Thermal magnetization of the spin-½ anisotropic XY antiferromagnet in a field on the two-leg ladder at T = 8

The infinite two-leg ladder has sites A and B in each cell (x). With a bare letter meaning cell 0, the bonds of type 1 are the translates of A–A(1) and B–B(1); those of type 2 are the translates of A–B. Each site has Pauli matrices X, Y, Z, and H is the sum of 2 XᵢXⱼ + YᵢYⱼ over bonds of type 1, XᵢXⱼ + (1/2) YᵢYⱼ over bonds of type 2 and −2 Zᵢ over sites. Bound ⟨Z₁⟩, where spin 1 is on A, in any equilibrium state at temperature T = 8 that has all of H's symmetries.

Bounds are rounded outwards (lower ones down, upper ones up), unless marked "about". Gaps come from the printed numbers.

In equilibrium no local operator a can lower the free energy, which gives the energy–entropy balance ⟨a†[H,a]⟩/T ≥ ⟨a†a⟩ ln(⟨a†a⟩/⟨aa†⟩). The right side is convex, and so at least its tangent (1 + t)⟨a†a⟩ − c⟨aa†⟩ whenever c ≥ eᵗ.

Number the nearby sites 2 = A(1), 3 = A(−1), 4 = B, 5 = A(2), 6 = B(1). Then [H, X₁] = −2iZ₁Y₂ − 2iZ₁Y₃ − iZ₁Y₄ − 4iY₁ and [H, Z₁] = −4iY₁X₂ − 4iY₁X₃ + 2iX₁Y₂ + 2iX₁Y₃ − 2iY₁X₄ + iX₁Y₄, and so on. Symmetry, with complex conjugation, reduces the averages needed below to m₁ = ⟨Z₁⟩, m₂ = ⟨X₁X₂⟩, m₃ = ⟨Y₁Y₂⟩, m₄ = ⟨Y₁Y₄⟩, m₅ = ⟨X₁X₄⟩ and m₆ = ⟨Z₁Z₂⟩. Each inequality is scaled to whole numbers.

For a lower bound:
a = X₂ + iY₂ has ⟨a†a⟩ = 2 − 2m₁, ⟨aa†⟩ = 2 + 2m₁ and ⟨a†[H,a]⟩ = −8 + 8m₁ − 8m₂ − 4m₃ − m₄ − 2m₅, and with t = 1/4, c = 9/7 gives −52 + 340m₁ − 56m₂ − 28m₃ − 7m₄ − 14m₅ ≥ 0.
As no m exceeds 1 in size, m₁ ≥ −53/340, about −0.156.

For an upper bound:
a = X₂ − iY₂ has ⟨a†a⟩ = 2 + 2m₁, ⟨aa†⟩ = 2 − 2m₁ and ⟨a†[H,a]⟩ = 8 + 8m₁ − 8m₂ − 4m₃ − m₄ − 2m₅, and with t = 1, c = 11/4 gives 20 − 68m₁ − 8m₂ − 4m₃ − m₄ − 2m₅ ≥ 0.
The positive operator (1 + X₁X₃)(1 + Y₁Y₃) gives 1 + m₂ + m₃ − m₆ ≥ 0.
The positive operator (1 − Z₃)(1 − Z₁) gives 1 − 2m₁ + m₆ ≥ 0.
Added with weights 1, 4, 4, these make 28 − 76m₁ − 4m₂ − m₄ − 2m₅ ≥ 0. As no m exceeds 1 in size, m₁ ≤ 35/76, about 0.461.

Imposing this for every a on k connected sites, at 12 equally spaced t up to ±1.1, with stationarity and positive density matrices on k + 1 sites, is a semidefinite program. Gaps are relative to a 14-site cluster's uncertified 0.23.
k | shapes of k sites | unknown averages | m₁ ≥ | m₁ ≤ | gap | time
1 | 1 | 7 | −0.108 | 0.415 | 227% | 0.4 s
2 | 2 | 25 | 0.147 | 0.301 | 67% | 0.3 s
3 | 2 | 135 | 0.177 | 0.274 | 42% | 4 s

At k = 3, the range is [−0.962, 0.962] without the balance inequalities, [0.176, 0.467] with only the negative t, [0.147, 0.274] with only the positive t, and [0.172, 0.278] with four t up to ±0.9. Leaving out stationarity gives [0.174, 0.276]. At other temperatures, with the t spaced to suit, it is [0.058, 0.066] at T = 32, [0.109, 0.135] at T = 16, [0.207, 0.485] at T = 4 and [0.159, 0.657] at T = 2.